A quantum dot of 21 unit cubes in three layers

Layer 1:
· · · ·
A · B C
D · E ·
F · G ·

Layer 2:
· · H ·
I J K L
M N O P
· · · ·

Layer 3:
· · · ·
· · Q R
S T U ·
· · · ·

Layers are stacked along z, with x to the right and y up the page. Bound the lowest eigenvalue λ of the continuum −∇² in the union of A to U, with ψ = 0 on its surface. How much does λ rise when one cube is removed?

Bounds, including those on each rise, are rounded outwards (lower ones down, upper ones up). Gaps and rises come from the printed bounds.

Enlarging the dot lowers λ, so the enclosing 4×4×3 box gives λ ≥ π²(1/16 + 1/16 + 1/9) ≥ 2.330. The ball of the same volume 21, with a radius just under 1.7115, lies lower too (Faber–Krahn), so λ ≥ π²/1.7115² ≥ 3.369. Along a wall-to-wall chord of length ℓ, the kinetic energy is at least π²/ℓ² per unit probability. Summed over the axis-parallel chords through a point, 1/ℓ² is 1/16 + 1/9 + 1/9 = 41/144 in K and O; 1/16 + 1/9 + 1/4 = 61/144 in L and M; 1/9 + 1/9 + 1/4 = 17/36 in B and U; 1/16 + 1/4 + 1/4 = 9/16 in I and N; 1/9 + 1/4 + 1/4 = 11/18 in Q; 1/9 + 1/9 + 1 = 11/9 in D, E and S; and no less in A, C, F, G, H, J, P, R and T. So λ ≥ 41π²/144 ≥ 2.810.

A plane section, which costs at least its own lowest level (certified separately), can replace two of the chords. Each cube then pays for its section and for the chord normal to it.

normal | sections and their lower bounds | a cheapest cube | λ ≥
x | BEGHKOQU 3.20; ADFIMS 4.47; CLPR 8.10; JNT 9.58 | K: 3.20 + π²/16 | 3.81
y | ABCIJKLQR 3.26; DEMNOPSTU 3.29; F, G, H 19.73 | A: 3.26 + π²/9 | 4.35
z | HIJKLMNOP 2.88; QRSTU 8.51; BCEG 9.35; ADF 10.96 | K: 2.88 + π²/9 | 3.97

The inscribed 4×2×1 box IJKLMNOP gives λ ≤ 21π²/16 ≤ 12.96. A better trial state mixes the normalized ground states of four boxes, each extended by zero: u₁ on IJKLMNOP (4×2×1, level 12.96), u₂ on BCKLQR (2×1×3, level 13.44), u₃ on BEKOQU (1×2×3, level 13.44) and u₄ on MNOSTU (3×1×2, level 13.44). Where they overlap, (∫uᵢuⱼ, ∫∇uᵢ·∇uⱼ) is (0.258, 1.08) for u₁u₂; (0.415, 1.74) for u₁u₃; (0.321, 1.79) for u₁u₄; (0.360, 2.18) for u₂u₃; (0.174, 0.812) for u₃u₄. These are rounded to the safe side, and ψ = 10u₁ + 6u₂ + 9u₃ + 5u₄ has ∫ψ² ≥ 434.3 and ∫|∇ψ|² ≤ 4134.8, so λ ≤ 9.521.

Hersch's method gives each shared face its own number p, and adds p∫ψ² over that face to the energy on one side and −p∫ψ² on the other, which changes nothing in total. Each cube then separates into intervals with these Robin coefficients at their ends (∞ at walls), and λ is at least the lowest cube's level. The table gives each interval's two coefficients and its ground state, with rounded constants and coordinates measured within the cube, and adds up the exact levels, each rounded down.

cube | x ends: ground state | y | z | level ≥
A | (∞, ∞): sin(πx) | (−0.1, ∞): sin(1.50(1−y)) | (∞, −2.4): sinh(2.36z) | 9.86 + 2.26 − 5.56 = 6.56
B | (∞, 1.5): sin(2.17x) | (0.9, ∞): sin(1.99(1−y)) | (∞, −1.6): sinh(1.43z) | 4.72 + 3.97 − 2.04 = 6.65
C | (−1.5, ∞): sinh(1.29(1−x)) | (∞, ∞): sin(πy) | (∞, −1.5): sinh(1.29z) | −1.66 + 9.86 − 1.66 = 6.54
D | (∞, ∞): sin(πx) | (3.6, 0.1): sin(1.30y + 0.35) | (∞, −2.2): sinh(2.14z) | 9.86 + 1.69 − 4.58 = 6.97
E | (∞, ∞): sin(πx) | (3.6, −0.9): sinh(0.535y + 0.15) | (∞, −1.8): sinh(1.68z) | 9.86 − 0.29 − 2.82 = 6.75
F | (∞, ∞): sin(πx) | (∞, −3.6): sinh(3.59y) | (∞, ∞): sin(πz) | 9.86 − 12.93 + 9.86 = 6.79
G | (∞, ∞): sin(πx) | (∞, −3.6): sinh(3.59y) | (∞, ∞): sin(πz) | 9.86 − 12.93 + 9.86 = 6.79
H | (∞, ∞): sin(πx) | (−3.6, ∞): sinh(3.59(1−y)) | (∞, ∞): sin(πz) | 9.86 − 12.93 + 9.86 = 6.79
I | (∞, −0.6): sin(1.05x) | (−1, ∞): (1−y) | (2.4, ∞): sin(2.36(1−z)) | 1.10 + 5.58 = 6.68
J | (0.6, −2): cosh(2.04x + 0.30) | (−0.6, ∞): sin(1.05(1−y)) | (∞, ∞): sin(πz) | −4.16 + 1.10 + 9.86 = 6.80
K | (2, 1.1): cos(1.54x − 0.92) | (0.2, 3.6): sin(1.36(1−y) + 0.36) | (1.6, 1.3): cos(1.52z − 0.81) | 2.36 + 1.84 + 2.30 = 6.50
L | (−1.1, ∞): sinh(0.553(1−x)) | (1.4, ∞): sin(2.15(1−y)) | (1.5, 1.3): cos(1.50z − 0.79) | −0.31 + 4.61 + 2.24 = 6.54
M | (∞, −1.1): sinh(0.553x) | (∞, 1): sin(2.03y) | (2.2, 1.5): cos(1.66z − 0.92) | −0.31 + 4.11 + 2.75 = 6.55
N | (1.1, −1.2): cosh(1.21x + 1.5) | (∞, 0.6): sin(1.88y) | (∞, 1.3): sin(2.12z) | −1.47 + 3.53 + 4.49 = 6.55
O | (1.2, 1.6): cos(1.50x − 0.68) | (∞, −0.2): sin(1.43y) | (1.8, 1.1): cos(1.51z − 0.87) | 2.23 + 2.05 + 2.26 = 6.54
P | (−1.6, ∞): sinh(1.43(1−x)) | (∞, −1.4): sinh(1.14y) | (∞, ∞): sin(πz) | −2.04 − 1.31 + 9.86 = 6.51
Q | (∞, 1.6): sin(2.20x) | (0.1, ∞): sin(1.63(1−y)) | (−1.3, ∞): sinh(0.978(1−z)) | 4.83 + 2.66 − 0.96 = 6.53
R | (−1.6, ∞): sinh(1.43(1−x)) | (∞, ∞): sin(πy) | (−1.3, ∞): sinh(0.978(1−z)) | −2.04 + 9.86 − 0.96 = 6.86
S | (∞, −1.5): sinh(1.29x) | (∞, ∞): sin(πy) | (−1.5, ∞): sinh(1.29(1−z)) | −1.66 + 9.86 − 1.66 = 6.54
T | (1.5, −1.5): exp(1.5x) | (∞, ∞): sin(πy) | (−1.3, ∞): sinh(0.978(1−z)) | −2.25 + 9.86 − 0.96 = 6.65
U | (1.5, ∞): sin(2.17(1−x)) | (∞, −0.1): sin(1.50y) | (−1.1, ∞): sinh(0.553(1−z)) | 4.72 + 2.26 − 0.31 = 6.67

Hence λ ≥ 6.50, set by K, which beats the planes' 4.35. Subdividing tightens this. Each row below uses the optimal p on its grid for the lower bound, and Rayleigh–Ritz with piecewise triquadratic functions for the upper one. Graded parts grow as 1:3:5 from both ends.

parts per side | numbers p | functions | lower | upper | gap/upper | time
1 | 30 | 61 | 6.58 | 7.82 | 16% | 10 ms
2 equal | 372 | 867 | 6.78 | 7.64 | 11% | 70 ms
4 equal | 3504 | 8743 | 7.10 | 7.54 | 5.8% | 0.9 s
4 graded | 3504 | 8743 | 7.22 | 7.51 | 3.9% | 1.0 s
6 graded | 12420 | 31691 | 7.34 | 7.49 | 2.0% | 7.9 s

Removing a cube can only raise λ. The same method encloses the new level, here for seven of the cubes, favouring the well-occupied ones, beside the (uncertified) probability that each held before. Rises are measured from [7.34, 7.49].

removed | probability | lower | upper | rise
B | 4.7% | 8.18 | 8.49 | 9.2% to 16%
E, which cuts off G | 2.3% | 7.89 | 8.20 | 5.3% to 12%
J | 3.1% | 8.05 | 8.35 | 7.4% to 14%
K, which cuts off H | 34% | 10.27 | 10.56 | 37% to 44%
L | 8.9% | 8.56 | 8.88 | 14% to 21%
O | 23% | 10.48 | 10.79 | 39% to 48%
Q | 5.8% | 8.46 | 8.78 | 12% to 20%